Four bosons in a tilted box with a barrier, in one dimension

Four bosons (ħ = m = 1) move in the continuum between hard walls at x = ±3, in the potential v(x) = 0.05x + χ[0, 1], where χ is 1 on its interval and 0 elsewhere. They have the Gaussian repulsion w(r) = exp(−4r²). E is the lowest level, and E′ the second level.

Bounds, including those on one-particle levels and Onsager's cost, are rounded outwards (lower ones down, upper ones up). Gaps come from the printed numbers.

The lowest one-particle levels are:
orbital | free wavenumber | energy to first order in v | certified at least
1 | (1/6)π | 0.137 + 0.304 | 0.282
2 | (1/3)π | 0.548 + 0.098 | 0.719
3 | (1/2)π | 1.234 + 0.167 | 1.379
Dropping w gives E ≥ 4 × 0.282 = 1.128.

Onsager: w is positive definite, so the four particles with countercharges 0.7, 0.9, 0.7 and 0.6 at −1.75, −1, 0 and 1.5 have energy ≥ 0, self-terms included. In place of their repulsion, v gains 0.7w(|x + 1.75|) + 0.9w(|x + 1|) + 0.7w(|x|) + 0.6w(|x − 1.5|), at a cost of ½(4 + 0.7² + 0.9² + 0.7² + 0.6²)w(0) + 0.63w(0.75) + 0.63w(1) + 0.42w(1.5) + 0.49w(1.75) + 0.54w(2.5) + 0.42w(3.25) ≤ 3.153. The new levels give E ≥ 4 × 0.930 − 3.153 = 0.567, worse than dropping w.

A preliminary trial state gives E ≤ 2.3. Bazley's inequality w ≥ P[P(w + c)⁻¹P]⁻¹P − c holds for any projection P and shift c > 0. If P keeps the orbital products with energy under the cutoff 2.3 + 6c, all others stay at or above 2.3, and a finite matrix gives the bound. Projected singly, the pairs in the orbitals (1,1,1,1), even or odd under exchange, would trade means for harmonic means:
pair | number | ⟨w⟩ | 1/⟨1/(w + 0.05)⟩ − 0.05
(1,1) even | 6 | 0.294 | 0.052
First order is about 1.128 + 6 × 0.294 ≈ 2.892. The cutoff 2.6 keeps five states and gives 1.473. The best trial state's main configurations in the first eight orbitals have these uncertified weights.
orbitals | energy | in that matrix's lowest state | in the best trial state
(1,1,1,2) | 3 × 0.282 + 0.719 = 1.565 | 0.0518 | 0.5411
(1,1,1,1) | 4 × 0.282 = 1.128 | 0.9467 | 0.3956
(1,1,1,3) | 3 × 0.282 + 1.379 = 2.225 | 0.0001 | 0.0203
(1,2,2,2) | 0.282 + 3 × 0.719 = 2.439 | 0.0001 | 0.0098
(1,1,3,3) | 2 × 0.282 + 2 × 1.379 = 3.322 | left out | 0.0060
(1,1,2,2) | 2 × 0.282 + 2 × 0.719 = 2.002 | 0.0013 | 0.0041
(1,2,3,3) | 0.282 + 0.719 + 2 × 1.379 = 3.759 | left out | 0.0040
all others | – | under 0.0005 | 0.0191

Rayleigh–Ritz gives upper bounds, and gaps are relative to w's effect, 1.16.
c | cutoff | states | lower | upper | gap | time
0.05 | 2.6 | 5 | 1.47 | 2.38 | 78% | 20 ms
0.3 | 4.1 | 13 | 1.98 | 2.34 | 31% | 20 ms
0.7 | 6.5 | 36 | 2.16 | 2.31 | 13% | 30 ms
1.5 | 11.3 | 110 | 2.262 | 2.294 | 2.8% | 40 ms
3 | 20.3 | 349 | 2.2855 | 2.2900 | 0.39% | 70 ms
7 | 44.3 | 1584 | 2.289307 | 2.289401 | 0.0081% | 1.2 s
At the fixed cutoff 20.3, c = 0.15 gives 2.2473, c = 1.5 gives 2.2818, c = 3 gives 2.2855 and c = 3.3 gives only the omitted states' 20.3 − 6 × 3.3 = 0.5. Altogether 2.289307 ≤ E ≤ 2.289401.

The same method encloses the other states.
state | bound without w | main orbitals and weight | lower | upper | minus E
second level | 1.565 | (1,1,2,2), 53% | 2.78188 | 2.78246 | [0.492479, 0.493153]
third level | 2.002 | (1,1,2,2), 39% | 3.10991 | 3.11077 | [0.820509, 0.821463]

Other repulsions give:
w | E | E′ − E
0.1 exp(−4r²) | [1.29959, 1.29975] | [0.39123, 0.39153]
0.25 exp(−4r²) | [1.52631, 1.52697] | [0.35352, 0.35486]
0.5 exp(−4r²) | [1.8322, 1.8340] | [0.3728, 0.3772]
1.5 exp(−4r²) | [2.6498, 2.6575] | [0.5493, 0.5658]